Band bottom of a rhombohedral array of quantum dots with space group R3̄m

A particle in the infinite continuum has H = −∇²/(4π²) + V. The cell is spanned by two unit vectors 120° apart and a perpendicular one of length 3, with extra translations (2/3, 1/3, 1/3) and (1/3, 2/3, 2/3). With centres in fractional coordinates, V = −5 in balls of radius 0.26 centred at (0, 0, 7/30) and (0, 0, 23/30); and V = 0 elsewhere. Bound its least energy E₀.

Bounds are rounded outwards (lower ones down, upper ones up), and each term in a sum's upper bound is rounded up. Percentage widths come from the printed numbers.

The balls fill f = 6×(4π/3)×0.26³/(3×√3/2) ≈ 0.170023 of the cell. So ⟨V⟩ ≈ −0.8501, its variance is σ² ≈ 3.5279, and −5 ≤ E₀ ≤ −0.85. Wave vectors are listed in the reciprocal basis, so exp(2πi G·r) is periodic for integers G = (h, j, l) with j + l − h divisible by 3, and |G|² = (4/3)[h² + hj + j² + (1/12)l²]. The ground state is periodic, and every wave but the constant has kinetic energy t = |G|² ≥ 1. Temple's bound fails, since 1 − 5 doesn't exceed ⟨V⟩. Capping all those t at 1 lowers H to 1 + V minus the projector on the constant. So E is a lower bound if 1 + V − E is positive, with harmonic mean at least 1. At E = −4.21 that mean is 1/(0.170023/0.21 + 0.829977/5.21) ≈ 1.032.

The Fourier coefficients are V(G) = V f F S, where F = 3(sin x − x cos x)/x³ at x = 2π|G| × radius, and S is the mean of exp(−2πi G·r) over the centres. Let w sum |V(G)|² over a set of equivalent G, so that by Parseval the w total σ². Off the constant, H ≥ t − 5, so by the Schur complement any E below −4 with Σ w/(t − 5 − E) ≤ ⟨V⟩ − E is a lower bound. Try E = −4.09, with F and w calculated from unrounded values:

G | count | t | x | F | S | w | w/(t − 0.91) ≤
(0, 0, 3) | 2 | 1 | 1.63 | 0.757 | −0.309 | 0.0792 | 0.880
(1, 0, 1) | 6 | 13/9 | 1.96 | 0.664 | 0.105 | 0.0209 | 0.040
(0, 1, 2) | 6 | 16/9 | 2.18 | 0.599 | −0.978 | 1.4898 | 1.717
(1, 0, 4) | 6 | 28/9 | 2.88 | 0.381 | 0.914 | 0.5265 | 0.240
(1, 1, 0) | 6 | 4 | 3.27 | 0.268 | 1 | 0.3115 | 0.101
(0, 0, 6) | 2 | 4 | 3.27 | 0.268 | −0.809 | 0.06796 | 0.022
(0, 1, 5) | 6 | 37/9 | 3.31 | 0.255 | 0.5 | 0.0707 | 0.023
(1, 1, 3) | 12 | 5 | 3.65 | 0.166 | −0.309 | 0.0228 | 0.006

The remaining 0.9385, or 27% of σ², has t ≥ 49/9 and adds at most 0.207. The total, 3.236, is under ⟨V⟩ − E ≥ 3.239, so E₀ ≥ −4.09, which beats −4.21.

In real space, cut out a ball of radius 0.351 around each dot, with a free (Neumann) wall, which can only lower the energy. These don't overlap, and H ≥ 0 between them. At E = −3.11 the radial solution sin(qr)/r has q ≈ 8.638, no node, and u′/u ≈ −10.76 at r = 0.26. The outer solution, with decay rate 11.08 and no slope at the wall, has the lower value −10.85 there. Joined, they make a positive u with Hu ≥ Eu, so E₀ ≥ −3.11, which is better than −4.09.

Now keep all waves below t = Λ, and write [g] for a function's matrix in them. Schur's bound subtracts ([V²] − [V]²)/(Λ − 5 − E) from [V]. Capping the kinetic energy at Λ replaces [V] by [1/(Λ + V − E)]⁻¹ − Λ + E, since a positive g is at least [1/g]⁻¹. Either way, E is a lower bound if t plus that matrix has no eigenvalue below E.

waves | Λ | Ritz (upper) | Schur | capped | width/(⟨V⟩ − E₀) | time
1 | 1 | −0.85 | −4.88 | −4.21 | 168% | 5 ms
15 | 28/9 | −1.98 | −4.31 | −3.25 | 63% | 6 ms
53 | 52/9 | −2.70 | −3.29 | −3.01 | 15% | 9 ms
139 | 12 | −2.826 | −2.936 | −2.911 | 4.2% | 27 ms
405 | 208/9 | −2.849 | −2.882 | −2.878 | 1.4% | 0.2 s
1009 | 385/9 | −2.854 | −2.867 | −2.866 | 0.60% | 2.3 s

So −2.866 ≤ E₀ ≤ −2.854. The table's percentages take ⟨V⟩ − E₀ as 2.0039. From 139 waves on, the width falls about as Λ^−1.5. The Ritz state has kinetic energy 1.4, and 86% of its weight in the balls, which fill 17%.

Second-order perturbation theory has Σw/t ≈ 0.079 + 0.014 + 0.838 + 0.169 + 0.078 + 0.017 + 0.017 + 0.005, plus at most 0.173. Its energy, in [−2.25, −2.06], is provably too high.

At other strengths:

V scaled by | ⟨V⟩ | capped, one wave | E₀ from 405 waves
−1 | 0.85 | 0.14 | [0.324, 0.333]
0.25 | −0.21 | −0.61 | [−0.320, −0.317]
1 | −0.85 | −4.21 | [−2.878, −2.849]
4 | −3.40 | −19.18 | [−17.25, −17.10]